Cutting a seven-site cluster with 10 bonds into fragments: lower bounds in the Hubbard model

The seven sites have one orbital each, and the 10 bonds are 1–2–3–4–5–6, 1–3, 2–5, 2–6, 3–7 and 4–7. The Hamiltonian is H = −t Σ hᵢⱼ + U Σ nᵢ↑nᵢ↓, where hᵢⱼ = Σσ (c†ᵢσ cⱼσ + h.c.) hops along a bond. Here t = 1 and U = 3, so energies are in units of t.

We bound E₀, the lowest energy of this finite lattice model with six electrons, using interacting pieces of at most five sites.

Bounds are rounded outwards (lower ones down, upper ones up), unless marked “about”. Gaps and percentages come from the printed numbers.

From above, the best determinant found, which breaks spin symmetry with |n↑ − n↓| up to 0.24, gives −6.745 and a Lanczos vector of spin 0 over 1225 determinants gives E₀ ≤ −7.604, with a hopping energy of −9.81. For a lower bound, put xᵢ = nᵢ − 1 and qᵢ = xᵢ²/2. Since Σxᵢ = −1, the on-site terms equal 3Σqᵢ − 1.5, and any multiple μ(Σxᵢ + 1) can be subtracted. If H is cut into pieces, E₀ is at least the sum of their lowest eigenvalues, each taken over all electron numbers N and spins S (Anderson's bound).

Start with the stars (a site and its neighbours). A piece that lies inside a larger one is dropped. Each term is shared equally among those of the four pieces that contain it. Here μ = −0.6, which leaves a constant of −0.9. Like pieces share a row.

piece | how many | N, S | energy ≥
−0.5(h₁₂ + h₁₃ + h₂₃ + h₃₄ + h₃₇ + h₄₇) + 1.5(q₁ + q₇) + q₂ + q₃ + q₄ + 0.3(x₁ + x₇) + 0.2(x₂ + x₃ + x₄) | 2 | 4, 0 | −2.457
−0.5(h₂₅ + h₂₆ + h₄₅ + h₅₆) + q₂ + q₄ + q₅ + 1.5q₆ + 0.2(x₂ + x₄ + x₅) + 0.3x₆ | 2 | 3, 1/2 | −1.589

So E₀ ≥ −0.9 − 2×2.457 − 2×1.589 = −8.992. The pieces' ground states disagree: ⟨h₁₂⟩ is 0.93 in {1, 2, 3, 5, 6} but 1.49 in {1, 2, 3, 4, 7} (the symmetry-averaged trial state has 1.17), and ⟨q₄⟩ is 0.095 in {2, 4, 5, 6} but 0.230 in {3, 4, 5, 7} (the trial state has 0.169). Moving a little of a term to the piece where it contributes the higher energy raises the sum.

The next table tunes the shares, then adds a free-electron piece that spans the whole graph (its minimum is −Σ|one-electron levels|), and then lets overlapping pieces trade terms Sᵢ·Sⱼ, xᵢxⱼ and longer hops that cancel in the sum. Each entry has its own tuned μ.

pieces | how many | sites in each | equal | tuned | free piece | trades | gap/hopping energy | seconds
bonds | 10 | 2 | −14.579 | −14.376 | −9.533 | −9.533 | 20% | 1.3
stars | 4 | 4–5 | −8.885 | −7.951 | −7.951 | −7.774 | 1.7% | 4.4
connected triples | 15 | 3 | −11.222 | −9.240 | −8.628 | −8.283 | 6.9% | 3.1
triangles and squares | 4 | 3–4 | −9.591 | −9.032 | −8.704 | −8.540 | 9.5% | 1.5
connected sets of four | 19 | 4 | −10.211 | −8.131 | −8.077 | −7.926 | 3.3% | 7.6
fused triangles and squares (joined in pairs where they share a bond) | 3 | 5 | −8.686 | −8.097 | −8.051 | −7.979 | 3.8% | 3.2

For the stars, the three steps remove 73%, 0% and 14% of the equal shares' gap. The connected triples end above the triangles and squares, although the latter have up to four sites. Without the free piece, the tuned bonds do worse than simply dropping U, which gives about −10.62.

Here is a whole certificate on the stars, with the shares from the column “trades” rounded. Here μ = −0.45, which leaves a constant of −1.05. Copies are images under the symmetry (2↔3, 4↔5, 6↔7). A piece's slack is its mean in the symmetry-averaged trial state less its bound.

piece | copies | N, S | energy ≥ | slack
−0.27h₁₂ − 0.73h₁₃ − 0.35h₂₃ − 0.14h₂₄ − 0.05h₂₇ − 0.44h₃₄ − 0.58h₃₇ − 0.31h₄₇ + 1.5q₁ + 0.39q₂ + 2.48q₃ + 0.76q₄ + 1.25q₇ + 0.23x₁ − 0.09x₂ + 0.47x₃ − 0.01x₄ + 0.22x₇ − 0.04x₁x₂ + 0.04x₁x₃ + 0.03x₂x₄ + 0.06x₃x₄ + 0.12x₃x₇ − 0.13x₄x₇ − 0.15S₁·S₂ + 0.15S₁·S₃ + 0.01S₂·S₄ − 0.26S₃·S₄ − 0.04S₃·S₇ − 0.31S₄·S₇ | 2 | 4, 0 | −1.523 | 0.039
−0.1h₂₄ − 0.32h₂₅ − 0.37h₂₆ − 0.41h₄₅ + 0.03h₄₆ − 0.72h₅₆ + 0.13q₂ + 0.07q₄ + 2.17q₅ + 1.75q₆ − 0.24x₂ + 0.07x₄ + 0.21x₅ + 0.23x₆ − 0.03x₂x₄ − 0.06x₂x₅ − 0.12x₂x₆ + 0.13x₅x₆ − 0.01S₂·S₄ + 0.26S₂·S₅ + 0.04S₂·S₆ + 0.31S₅·S₆ | 2 | 4, 0 | −1.336 | 0.036
−0.3h₂₃ + 0.24(h₂₄ + h₃₅) − 0.24(h₂₅ + h₃₄) − 0.05(h₂₆ + h₃₇) + 0.05(h₂₇ + h₃₆) − 0.18h₄₅ − 0.03(h₄₆ + h₅₇) + 0.03(h₄₇ + h₅₆) − 0.01x₁ + 0.31(x₂ + x₃) + 0.18(x₄ + x₅) | 1 | free | −1.042 | 0.057

So E₀ ≥ −1.05 − 2×1.523 − 2×1.336 − 1.042 = −7.810. The slacks of all copies add up to 0.207, which is this certificate's gap up to rounding, and 38% of that lies in the piece on {1, 2, 3, 4, 7} and its image. The best entry in the table of all the cuts gives −7.774 ≤ E₀ ≤ −7.604.